Carrying a lower bound's operators from one geometry to the next: two C–C π bonds of silylacetylene with its C1–C2 bond stretched to 1.70 Å

Silylacetylene (C₂H₄Si, SMILES C#C[SiH3], with its heavy atoms numbered from the left), with its C1–C2 bond stretched from 1.20 to 1.70 Å. Its heavy atoms lie along y. We keep 4 electrons in 4 localized RHF/def2-SVP orbitals, and freeze the other 26. Filled in the mean field: 1 = πx(C1–C2), 2 = πz(C1–C2). Empty: 3 = πz*(C1–C2), 4 = πx*(C1–C2).

Let a_p and b_p remove an up and a down electron from orbital p, and E_pq = a_p†a_q + b_p†b_q. Then H = Σ h_pq E_pq + ½ Σ (pq|rs) (E_pq E_rs − δ_qr E_ps) is defined by these rounded integrals, with h_pq = h_qp and (pq|rs) = (qp|rs) = (rs|pq). Any others are set to zero. That can drop small repulsion integrals. With that and the rounding, this H is only a model of the active space. Energies are in millihartree.
h11 = −1449, h22 = −1449, h33 = −1342, h44 = −1342, h14 = 23, h23 = 23
(11|11) = 397, (11|22) = 367, (11|33) = 392, (11|44) = 422, (22|22) = 397, (22|33) = 422, (22|44) = 392, (33|33) = 469, (33|44) = 432, (44|44) = 469
(12|12) = 15, (13|13) = 13, (14|14) = 147, (23|23) = 147, (24|24) = 13, (34|34) = 19
(11|14) = −9, (11|23) = −7, (22|14) = −7, (22|23) = −9, (33|14) = 3, (33|23) = 4, (44|14) = 4, (44|23) = 3
(12|34) = 15, (13|24) = 13, (14|23) = 121

E₀ is the lowest energy of this finite-basis H for 4 electrons with total spin 0. ⟨H⟩ is linear in the moments γ_pq = ⟨E_pq⟩ and Γ(pq|rs) = ⟨E_pq E_rs⟩ − δ_qr γ_ps, the spin-free one- and two-electron reduced density matrices (RDMs). As H is real, we can take the state to be real, with γ_pq = γ_qp and Γ(pq|rs) = Γ(rs|pq) = Γ(qp|sr). Minimizing ⟨H⟩ over all values of the moments that meet a chosen set of necessary conditions is a semidefinite program, and gives a lower bound (the variational 2-RDM method, or bootstrap).

Our operators are the excitations E_pq, the triplet excitations M_pq = √6 b_p†a_q, the singlet pairs S_pq = b_q a_p + b_p a_q, the triplet pairs T_pq = √6 a_q a_p, the hole pairs S† and T†, and c_p = √2 a_p and c†. The square roots only clear fractions. Averaging a state over all directions of its spin leaves γ and Γ unchanged, so we always do so, for trial states too. Then γ and Γ determine the averages of our operators' products, through ⟨a_p†a_q⟩ = γ_pq/2, ⟨a_p†b_r†b_s a_q⟩ = [2Γ(pq|rs) + Γ(ps|rq)]/6 and ⟨a_p†a_r†a_s a_q⟩ = [Γ(pq|rs) − Γ(ps|rq)]/6, and the same with a and b exchanged.

The N-representability conditions that we impose are:
- Sum rules, two for the number of electrons and one for the total spin: Σ γ_pp = 4, Σ_r Γ(pq|rr) = 3γ_pq and Σ_r Γ(pr|rq) = 0.
- The square O†O has ⟨O†O⟩ ≥ 0 for every real combination O of the operators in a chosen basis, so that their moment matrix ⟨A†B⟩ is positive semidefinite. It has a block for each type of operator, and the constant 1 counts as type E. Complete blocks give the P (S, T), Q (S†, T†) and G (E, M) conditions.

For a cubic operator O, the three-body terms cancel in the anticommutator {O†, O} = O†O + OO†, which we take as its square. So ⟨{O†, O}⟩ ≥ 0 is one more condition on the same moments (Erdahl). Cubic operators in the basis get blocks of their own, with entries ⟨{A†, B}⟩. The blocks Ec and Ma hold the products E_pq c_r (spin 1/2) and M_pq a_r (spin 3/2), and if complete they give the T2 condition. Sc and Ta hold S_pq c_r (spin 1/2) and T_pq a_r (spin 3/2), and give T1. Not all are independent, as S_pq c_r + S_qr c_p + S_rp c_q = 0.

This H is small enough to diagonalize, so we do that first. To make a trial state, we take the main kets of the exact lowest state, and optimize and round their amplitudes. This trial state, which we don't normalize, gives an upper bound. In its kets, pq creates the singlet pair a_p†b_q† + a_q†b_p†, and pp creates a_p†b_p†.
ψ = 200|11 22⟩ − 50|11 33⟩ − 50|22 44⟩ + 25|33 44⟩ + 16|12 34⟩ − 10|14 23⟩ − 7|11 44⟩ − 7|22 33⟩ + |11 23⟩ + |14 22⟩
Its energy is U ≈ −3683.272, and its correlation energy, counted from its first ket, is 119. The orbitals hold 1.82, 1.82, 0.18 and 0.18 electrons. By the gap we mean U minus the lower bound, and by a gain or loss a rise or fall of the lower bound. We also use E₀ to judge our progress and decide when to stop.

We start with every linear and quadratic operator in the basis. The bound is then −3689.99.

At each step we look for single operators or small groups that would rule out the current minimizer, and shortlist them, mainly by cheap estimates that use ψ. We try each candidate by solving again, and keep the one that raises the bound most per operator. Those that we show or work through are picked afterwards: the winner, and a sample that favours large gains and violations. Choices are made before rounding, and ties or very near ties are broken arbitrarily. Gains, losses and computed bounds follow from the rounded gaps, so a very small gain or loss shows as zero. Moments, matrix entries, weights and other diagnostics are each rounded from unrounded values, so they can disagree in the last digits, or show as zero when small. Numbers are computed in floating point unless they are called proved. Proved bounds are rounded outwards, and the windows between them come from the printed numbers, as do percentages. By the minimizer we mean the optimal moments, taken near their analytic centre if they aren't unique.

In tables, O combines the new operators, and perhaps some already in the basis, so that its square has a negative average at the minimizer.

Steps 1 to 5, showing only what we keep:
step | gap | add | O | ⟨{O†, O}⟩ | in ψ | gain
1 | 6.72 | S11c3, S14c2 | S14c2 − 0.4 S11c3 | −0.036 | 0.0014 | 1.05
2 | 5.67 | S22c3 | S22c3 − 0.3 S14c2 | −0.015 | 0.0009 | 0.46
3 | 5.21 | S12c4 | S14c2 + 0.9 S12c4 | −0.027 | 0.0003 | 0.80
4 | 4.41 | S13c2 | S13c2 | −0.024 | 0.0031 | 0.23
5 | 4.18 | S44c3 | S14c2 − 0.4 S11c3 + 0.02 S44c3 | −0.0012 | 0.0071 | 0.07

The dual solution is a certificate: it writes ⟨H⟩ as the bound plus nonnegative terms, such as weighted squares. A term's slack is its value in ψ, so the slacks add up to the gap and show where the bound, or ψ, falls short. In a tight certificate, an operator's square can therefore have a large weight only if the operator nearly annihilates ψ. A certificate's split into squares isn't unique, so squares that we quote in different places can come from different splits.

Step 6. The gap is 4.11. We try 41 candidates, and show 6.
Terms with most slack, taking at most one from each block: the square of E23 + 0.78 E14 + 0.4 E32 + 0.39 E41 + … with weight 149 has 2.0; the square of S11† − 0.42 S22† + 0.25 S44† − 0.08 S33† + … with weight 21 has 0.5.
Gains from some candidates: M21a2, M23a4 and M32a4 → 0.08; M21a3 and M22a4 → 0.06; M31a3 and M32a4 → 0.06; S12c3 and S22c4 → 0.07; S13c4 → 0.01; S14c3 and S33c2 → 0.02.
A larger group can help where its members can't. So when progress is slow, we may also add many of a block's operators at once, and repeatedly drop those that the certificate needs least. Of the groups along the way that are small enough for one step (never over 14) and keep over 15% of the gain that the pruning starts with, we take the one that gains most per operator. Blocks that are hardly violated or lack fewer than four operators are left out. A dash means that the operators added gain too little to be worth pruning, or that pruning left no such group.
block | lowest eigenvalue if complete | missing operators | gain from all | group left by pruning | its gain | per operator
Ec | −0.033 | 64 | 1.90 | E11c3, E13c1, E22c3, E23c2, E32c2, E33c3, E41c2, E42c1, E43c4, E44c3 | 0.73 | 0.073
Ma | −0.015 | 24 | 0.13 | M12a3, M21a3, M22a4, M31a2, M33a4 | 0.10 | 0.020
Sc | −0.015 | 18 | 0.13 | S22c4, S23c1 | 0.07 | 0.035
We keep E11c3, E13c1, E22c3, E23c2, E32c2, E33c3, E41c2, E42c1, E43c4 and E44c3.

Step 7, showing only what we keep:
step | gap | add | O | ⟨{O†, O}⟩ | in ψ | gain
7 | 3.38 | E12c4 | (no short one found with round coefficients and a sizeable violation) | – | – | 0.26

At step 5 we also tried adding many operators at once and pruning them, but got no better small group. With 17 operators added, the gap is 3.12. We stop here, because the gap is small enough. Complete blocks would leave 2.206. We try removing each cubic operator in turn, and drop E43c4, S13c2 and S44c3, which add little. The gap is then 3.15.

The sum-of-squares certificate for the conditions that we chose, rounded to rational numbers and verified in exact arithmetic, proves E₀ ≥ −3686.42. These are some of its main squares:
weight | operator | slack
108 | E14 + 0.89 E23 + 0.41 E41 + 0.4 E32 + … | 1.40
63 | E33c3 + 0.97 E23c2 + 0.69 E13c1 − 0.57 E12c4 + … | 1.02
18 | S14c2 + 0.53 S12c4 − 0.17 S11c3 | 0.01
6.9 | S12c4 + 0.41 S11c3 | 0.0002
To see why E14 and E41 go together, note that E14|22 44⟩ = E41|11 22⟩. These kets have amplitudes −50 and 200 in ψ, so they cancel in E14 + 0.25 E41. Its square averages to 0.064 in ψ, against 0.19 for E14 alone.

With the trial state, we have proved −3686.42 ≤ E₀ ≤ −3683.27, a window of 3.15, or 2.6% of ψ's correlation energy. Our earlier diagonalization gave E₀ ≈ −3683.32, so the lower bound is off by 3.10 and the upper by 0.05.

The next geometry: two C–C π bonds of silylacetylene with its C1–C2 bond stretched to 2.05 Å. We number each geometry's orbitals to match the last as well as we can, by their names, integrals and mean-field density, and carry each operator over by those numbers. H now has these integrals:
h11 = −1349, h22 = −1349, h33 = −1293, h44 = −1293, h14 = 68, h23 = 68
(11|11) = 372, (11|22) = 345, (11|33) = 364, (11|44) = 392, (22|22) = 372, (22|33) = 392, (22|44) = 364, (33|33) = 443, (33|44) = 408, (44|44) = 443
(12|12) = 14, (13|13) = 13, (14|14) = 154, (23|23) = 154, (24|24) = 13, (34|34) = 18
(11|14) = −26, (11|23) = −22, (22|14) = −22, (22|23) = −26, (33|14) = 20, (33|23) = 24, (44|14) = 24, (44|23) = 20
(12|13) = −2, (12|24) = −2, (12|34) = 14, (13|24) = 13, (13|34) = 2, (14|23) = 129, (24|34) = 2

As before, we first diagonalize H and make a trial state:
ψ = 100|11 22⟩ − 37|11 33⟩ − 37|22 44⟩ + 21|33 44⟩ + 17|12 34⟩ + 4|11 23⟩ − 4|11 44⟩ + 4|14 22⟩ − 4|22 33⟩
Its energy is U ≈ −3461.385, and its correlation energy, counted from its first ket, is 161. The orbitals hold 1.66, 1.66, 0.34 and 0.34 electrons.

With the same 14 cubic operators, the bound is −3469.82 and the gap is 8.43. This is what removing some of them would lose, for the last H and for this one:
operator | loss before | loss now
E12c4 | 1.04 | 0.08
E13c1 | 0.41 | 0.57
E23c2 | 1.02 | 0.66
E42c1 | 0.67 | 0.02
S12c4 | 0.13 | 0.39
S22c3 | 1.55 | 1.41

If a square averages to −v at the minimizer, forcing it up to zero should raise the bound by about kv²/2, where k is its stiffness. A new operator often gains more than that, since it allows other squares too. One extra solve gives the stiffness of every square: 1/k = gᵀ(∇²Φ)⁻¹g, where g is the gradient of that average with respect to the independent moments, and Φ = −μ Σ log det is the interior-point solver's barrier, summed over the blocks and scalar inequalities, at the central path's point with μ = gap/200.

Step 1. The gap is 8.43. We try 36 candidates, and show 9.
Slack in each block or other part of the certificate, leaving out any that rounds to zero: E 5.9, S 0.1, S† 1.1, Ec 0.9, Sc 0.4.
Terms with most slack: the square of E23 + 0.98 E14 + 0.54 E32 + 0.54 E41 + … with weight 102 has 5.9.
add | lowest eigenvector of the enlarged matrix | eigenvalue −v | eigenvector's square in ψ | k | kv²/2 | gain
E33c2 | 0.7 E23c2 + 0.5 E13c1 + 0.3 E33c3 + 0.05 E33c2 + … | −0.0022 | 0.019 | 24000 | 0.06 | 0.10
E41c3 | 0.5 E23c2 + 0.5 E33c3 + 0.4 E13c1 + 0.06 E41c3 + … | −0.0023 | 0.019 | 5000 | 0.01 | 0.05
E42c4 | 0.5 E23c2 + 0.4 E33c3 − 0.3 E12c4 − 0.2 E42c4 + … | −0.011 | 0.029 | 2000 | 0.12 | 0.30
E44c2 | 0.6 E23c2 + 0.4 E13c1 + 0.3 E11c3 + 0.09 E44c2 + … | −0.0082 | 0.029 | 6300 | 0.21 | 0.37
M21a2, M32a4 | M21a2 − 0.1 M32a4 | −0.012 | 0.023 | 720 | 0.05 | 0.03
S11c2, S14c3 | 0.7 S14c2 − 0.5 S14c3 − 0.3 S11c3 − 0.3 S12c4 + … | −0.029 | 0.017 | 280 | 0.12 | 0.23
S11c2, S33c2 | 0.8 S33c2 − 0.5 S14c2 + 0.3 S22c3 + 0.1 S11c3 + … | −0.030 | 0.0035 | 58 | 0.03 | 0.11
S11c2, S44c2 | 0.9 S14c2 − 0.3 S11c3 − 0.2 S44c2 − 0.2 S22c3 + … | −0.034 | 0.024 | 160 | 0.09 | 0.24
S14c3 | 0.7 S22c3 + 0.5 S12c4 − 0.3 S14c2 + 0.1 S14c3 + … | −0.0021 | 0.0041 | 1200 | <0.01 | 0.01
We keep E44c2, which takes two electrons from πz(C1–C2) and πx*(C1–C2) and puts one into πx*(C1–C2).

Step 2. The gap is 8.06. We try 34 candidates, and show 9.
add | eigenvector | −v | in ψ | k | kv²/2 | gain
E11c2 | 0.6 E23c2 + 0.4 E33c3 + 0.4 E13c1 − 0.016 E11c2 + … | −0.0016 | 0.021 | 54000 | 0.07 | 0.12
E11c2, E33c2 | 0.7 E23c2 + 0.4 E13c1 + 0.3 E11c3 + 0.3 E33c3 + … | −0.0067 | 0.025 | 7200 | 0.16 | 0.39
E12c1 | 0.6 E23c2 + 0.4 E33c3 + 0.4 E13c1 + 0.03 E12c1 + … | −0.0017 | 0.021 | 50000 | 0.07 | 0.13
E21c4 | 0.5 E33c3 + 0.5 E22c3 − 0.5 E44c3 + 0.2 E21c4 + … | −0.0032 | 0.0041 | 1100 | 0.01 | 0.05
E22c2 | 0.7 E23c2 + 0.4 E13c1 + 0.3 E33c3 − 0.06 E22c2 + … | −0.0046 | 0.023 | 17000 | 0.18 | 0.34
E24c1 | 0.6 E24c1 + 0.4 E44c3 − 0.4 E33c3 + 0.4 E11c3 + … | −0.0028 | 0.010 | 710 | <0.01 | 0.02
S11c2 | 0.9 S14c2 + 0.5 S12c4 − 0.05 S22c3 − 0.018 S11c2 + … | −0.0017 | 0.0061 | 5200 | 0.01 | 0.04
S11c2, S33c2 | 0.7 S33c2 − 0.7 S14c2 + 0.1 S11c3 − 0.06 S12c4 + … | −0.028 | 0.0027 | 54 | 0.02 | 0.10
S33c2 | 0.8 S14c2 − 0.6 S33c2 − 0.2 S11c3 − 0.04 S12c4 + … | −0.015 | 0.017 | 57 | 0.01 | 0.03
We keep E22c2, which takes two electrons from πz(C1–C2) and puts one into πz(C1–C2).

Step 3. The gap is 7.72. We try 51 candidates, and show 5.
Gains from some candidates: E11c2 → 0.15; E33c2 → 0.13; M31a4 and M42a4 → 0.01; S11c2 and S33c2 → 0.10; S33c2 → 0.03.
We again try pruning whole blocks.
block | lowest eigenvalue if complete | missing operators | gain from all | group left by pruning | its gain | per operator
Ec | −0.044 | 52 | 2.60 | E13c4, E23c3, E32c3, E33c2 | 0.81 | 0.20
Ma | −0.058 | 24 | 0.20 | – | – | –
Sc | −0.067 | 20 | 0.20 | – | – | –
We keep E13c4, E23c3, E32c3 and E33c2.

Step 4. The gap is 6.91. We try 28 candidates, and show 7.
add | eigenvector | −v | in ψ | k | kv²/2 | gain
E11c2 | 0.5 E23c2 + 0.5 E33c3 − 0.3 E12c4 − 0.08 E11c2 + … | −0.0014 | 0.019 | 56000 | 0.05 | 0.12
E12c1 | 0.5 E23c2 + 0.4 E33c3 − 0.3 E12c4 − 0.2 E12c1 + … | −0.0035 | 0.021 | 8700 | 0.05 | 0.25
E31c1 | 0.6 E33c3 + 0.5 E23c2 + 0.3 E22c3 + 0.04 E31c1 + … | −0.0011 | 0.011 | 15000 | 0.01 | 0.04
E31c4 | 0.6 E23c2 + 0.4 E13c1 + 0.3 E11c3 + 0.2 E31c4 + … | −0.00068 | 0.024 | 4300 | <0.01 | 0.00
M11a2, M21a4, M41a2 | 0.7 M11a2 − 0.7 M21a4 + 0.06 M41a2 | −0.049 | 0.0011 | 55 | 0.07 | 0.04
S13c4, S14c3 | 0.7 S22c3 − 0.5 S13c4 + 0.5 S14c3 − 0.1 S11c3 + … | −0.067 | 0.0024 | 31 | 0.07 | 0.07
S33c2 | 0.7 S14c2 − 0.6 S33c2 − 0.3 S11c3 − 0.2 S12c4 + … | −0.040 | 0.016 | 48 | 0.04 | 0.08
We keep E12c1, which takes two electrons from πx(C1–C2) and πz(C1–C2) and puts one into πx(C1–C2).

Step 5. The gap is 6.66. We try 45 candidates, and show 10.
add | eigenvector | −v | in ψ | k | kv²/2 | gain
E14c2 | 0.6 E13c1 + 0.4 E14c2 + 0.3 E11c3 − 0.3 E22c2 + … | −0.012 | 0.020 | 880 | 0.06 | 0.18
E21c4 | 0.5 E22c3 + 0.5 E33c3 − 0.5 E44c3 + 0.2 E21c4 + … | −0.0023 | 0.0063 | 870 | <0.01 | 0.01
E24c1, E34c1 | 0.6 E24c1 − 0.4 E33c3 − 0.4 E22c3 + 0.3 E44c3 + … | −0.014 | 0.016 | 200 | 0.02 | 0.09
E31c1, E31c4, E34c1 | 0.6 E31c4 − 0.4 E33c3 + 0.3 E11c3 + 0.3 E44c3 + … | −0.027 | 0.0061 | 150 | 0.05 | 0.14
E31c4 | 0.5 E23c2 + 0.4 E13c1 + 0.3 E31c4 + 0.3 E11c3 + … | −0.0026 | 0.020 | 1900 | 0.01 | 0.03
E43c4 | 0.8 E43c4 + 0.5 E12c4 + 0.3 E44c3 − 0.2 E22c3 + … | −0.013 | 0.0042 | 330 | 0.03 | 0.04
M11a2, M21a4 | 0.7 M11a2 − 0.7 M21a4 | −0.0068 | 0.016 | 49 | <0.01 | 0.00
M13a4, M31a4, M43a4 | 0.7 M43a4 + 0.7 M31a4 − 0.07 M13a4 | −0.043 | 0.0013 | 76 | 0.07 | 0.08
S13c4 | 0.6 S12c4 − 0.5 S13c4 + 0.4 S22c3 − 0.4 S14c2 + … | −0.021 | 0.013 | 190 | 0.04 | 0.08
S33c2 | 0.6 S33c2 − 0.6 S14c2 − 0.4 S22c3 + 0.3 S11c3 + … | −0.044 | 0.014 | 56 | 0.05 | 0.13
We keep E14c2, which takes two electrons from πz(C1–C2) and πx*(C1–C2) and puts one into πx(C1–C2).

Steps 6 and 7, showing only what we keep:
step | gap | add | O | ⟨{O†, O}⟩ | in ψ | gain
6 | 6.48 | S33c2 | S14c2 − S33c2 − 0.3 S11c3 | −0.078 | 0.042 | 0.22
7 | 6.26 | S44c2 | S33c2 − 0.8 S14c2 + 0.2 S11c3 − 0.2 S44c2 | −0.040 | 0.0072 | 0.16

With 10 operators added, the gap is 6.10. We stop here to keep the program small. We try removing each cubic operator in turn, and drop S11c3, which adds little. The gap is then 6.10.

The sum-of-squares certificate for the conditions that we chose, rounded to rational numbers and verified in exact arithmetic, proves E₀ ≥ −3467.49. These are some of its main squares:
weight | operator | slack
99 | E14 + 0.82 E23 + 0.5 E41 + 0.47 E32 + … | 3.1
43 | E23c2 + 0.95 E33c3 − 0.57 E12c4 + 0.57 E13c1 + … | 2.5
11 | S22c3 − 0.36 S14c2 − 0.35 S33c2 + 0.06 S12c4 + … | 0.02
3.8 | S33c2 − 0.94 S14c2 − 0.54 S12c4 − 0.13 S44c2 | 0.01
Note that E14|22 44⟩ = E41|11 22⟩. These kets have amplitudes −37 and 100 in ψ, so they cancel in E14 + 0.37 E41. Its square averages to 0.059 in ψ, against 0.30 for E14 alone.
Note that S33c2|22 33⟩ = S44c2|22 44⟩. These kets have amplitudes −4 and −37 in ψ, so they cancel in S33c2 − 0.11 S44c2. Its square averages to 0.00011 in ψ, against 0.018 for S33c2 alone.

With the trial state, we have proved −3467.49 ≤ E₀ ≤ −3461.38, a window of 6.11, or 3.8% of ψ's correlation energy. Our earlier diagonalization gave E₀ ≈ −3461.46, so the lower bound is off by 6.03 and the upper by 0.08.

The next geometry: two C–C π bonds of silylacetylene with its C1–C2 bond stretched to 3.05 Å. H now has these integrals:
h11 = −1332, h22 = −1332, h33 = −985, h44 = −985, h14 = 224, h23 = 224
(11|11) = 390, (11|22) = 357, (11|33) = 261, (11|44) = 277, (22|22) = 390, (22|33) = 277, (22|44) = 261, (33|33) = 473, (33|44) = 429, (44|44) = 473
(12|12) = 16, (13|13) = 8, (14|14) = 112, (23|23) = 112, (24|24) = 8, (34|34) = 22
(11|14) = −84, (11|23) = −73, (22|14) = −73, (22|23) = −84, (33|14) = 84, (33|23) = 98, (44|14) = 98, (44|23) = 84
(12|13) = −6, (12|24) = −6, (12|34) = 8, (13|24) = 8, (13|34) = 7, (14|23) = 96, (24|34) = 7

As before, we first diagonalize H and make a trial state:
ψ = 500|11 22⟩ − 150|11 33⟩ − 150|22 44⟩ − 131|14 23⟩ + 95|14 33⟩ + 95|23 44⟩ + 78|11 23⟩ + 78|14 22⟩ − 50|33 44⟩ + 7|12 34⟩
Its energy is U ≈ −3319.017, and its correlation energy, counted from its first ket, is 167. The orbitals hold 1.56, 1.56, 0.44 and 0.44 electrons.

With the same 23 cubic operators, the bound is −3320.957 and the gap is 1.940. This is what removing some of them would lose, for the last H and for this one:
operator | loss before | loss now
E12c4 | 1.86 | 0.134
E13c4 | 1.09 | 0.083
E14c2 | 0.35 | 0.400
E22c3 | 0.97 | 0.182
E23c2 | 1.80 | 0.708
E32c2 | 2.02 | 0.818
E42c1 | 1.15 | 0.061
E44c3 | 1.33 | 0.274
S14c2 | 0.92 | 0.002
S33c2 | 0.37 | 0.001

Step 1. The gap is 1.940. We try 25 candidates, and show 8.
Terms with most slack: the square of E44 + 0.95 E33 + 0.73 E14 + 0.71 E23 + … with weight 101 has 1.04; the square of E44c2 + 0.96 E23c2 + 0.65 E33c3 + 0.65 E33c2 + … with weight 9.1 has 0.40.
add | eigenvector | −v | in ψ | k | kv²/2 | gain
E14c3, E41c3 | 0.5 E33c3 + 0.5 E32c3 + 0.4 E44c3 + 0.3 E22c2 + … | −0.015 | 0.015 | 860 | 0.10 | 0.262
E14c3, E41c3, E43c1 | 0.4 E33c3 + 0.4 E32c3 + 0.4 E44c3 − 0.3 E44c2 + … | −0.019 | 0.017 | 720 | 0.13 | 0.401
E14c3, E43c1 | 0.4 E32c3 − 0.4 E23c2 − 0.3 E44c2 − 0.3 E33c2 + … | −0.014 | 0.019 | 640 | 0.063 | 0.318
E43c4 | 0.4 E23c2 + 0.4 E44c2 + 0.3 E13c1 + 0.3 E43c4 + … | −0.0067 | 0.0070 | 5800 | 0.13 | 0.345
S11c2, S11c3 | S22c3 − 0.2 S12c4 + 0.1 S33c2 − 0.09 S14c2 + … | −0.0018 | 0.0036 | 18 | <0.001 | 0.001
S11c2, S11c3, S14c3 | S22c3 − 0.2 S12c4 + 0.2 S33c2 − 0.09 S14c2 + … | −0.0020 | 0.0037 | 18 | <0.001 | 0.001
S11c3 | S22c3 − 0.2 S12c4 + 0.1 S33c2 − 0.08 S11c3 + … | −0.0012 | 0.0029 | 18 | <0.001 | 0.001
S14c3 | S22c3 + 0.2 S33c2 − 0.1 S12c4 − 0.06 S14c3 + … | −0.00042 | 0.0038 | 18 | <0.001 | 0.000
We keep E43c4, which takes two electrons from πz*(C1–C2) and πx*(C1–C2) and puts one into πx*(C1–C2). The new certificate has E43c4 in the square of E23c2 + 0.86 E44c2 + 0.8 E33c3 + 0.51 E43c4 + 0.45 E41c2 + …, with weight 23, and its cross terms with E43c4 supply 10 of the coefficient 16 of Γ(13|24) in ⟨H⟩.

Step 2. The gap is 1.595. We try 17 candidates, and show 5.
Slack by part: E 0.94, M 0.02, S 0.05, S† 0.23, T 0.01, T† 0.01, Ec 0.34.
add | eigenvector | −v | in ψ | k | kv²/2 | gain
E11c2 | 0.5 E23c2 + 0.4 E33c3 + 0.4 E33c2 − 0.1 E11c2 + … | −0.0031 | 0.0043 | 38000 | 0.18 | 0.165
E24c4 | 0.5 E23c2 + 0.4 E44c2 + 0.4 E33c3 − 0.016 E24c4 + … | −0.00032 | 0.0038 | 46000 | 0.002 | 0.008
E31c4 | 0.5 E23c2 + 0.4 E44c2 + 0.4 E33c3 − 0.03 E31c4 + … | −0.00026 | 0.0035 | 78000 | 0.003 | 0.010
E42c4 | 0.5 E23c2 + 0.4 E44c2 + 0.4 E33c3 + 0.08 E42c4 + … | −0.00058 | 0.0035 | 71000 | 0.012 | 0.034
E43c1 | 0.5 E23c2 + 0.4 E44c2 + 0.3 E33c3 + 0.2 E43c1 + … | −0.0042 | 0.0046 | 4800 | 0.042 | 0.140
We keep E11c2, which takes two electrons from πx(C1–C2) and πz(C1–C2) and puts one into πx(C1–C2).

With 2 operators added, the gap is 1.430. We stop here, because the gap is small enough. Complete blocks would leave 0.961. We try removing each cubic operator in turn, and drop E22c2, S12c4, S14c2, S22c3, S33c2 and S44c2, which add little. The gap is then 1.443.

The sum-of-squares certificate for the conditions that we chose, rounded to rational numbers and verified in exact arithmetic, proves E₀ ≥ −3320.461. These are some of its main squares:
weight | operator | slack
81 | E33 + 0.96 E44 + 0.79 E14 + 0.64 E23 + … | 0.82
27 | S22† − 0.82 S23† + 0.19 S33† − 0.15 S14† + … | 0.05
18 | S11† − 0.83 S14† + 0.22 S44† − 0.05 S23† + … | 0.12
28 | E23c2 + 0.87 E33c3 + 0.83 E33c2 + 0.68 E44c2 + … | 0.37

With the trial state, we have proved −3320.461 ≤ E₀ ≤ −3319.016, a window of 1.445, or 0.87% of ψ's correlation energy. Our earlier diagonalization gave E₀ ≈ −3319.052, so the lower bound is off by 1.409 and the upper by 0.036.

Here is a summary, with the gap that each H has if we give it the final basis, or complete blocks:
C1–C2 in Å | gap at first | added | dropped | kept | gap then | with the final basis | with complete blocks
1.7 | 6.72 | 17 | 3 | 14 | 3.15 | 4.45 | 2.206
2.05 | 8.43 | 10 | 1 | 23 | 6.10 | 7.83 | 5.12
3.05 | 1.940 | 2 | 6 | 19 | 1.443 | 1.443 | 0.961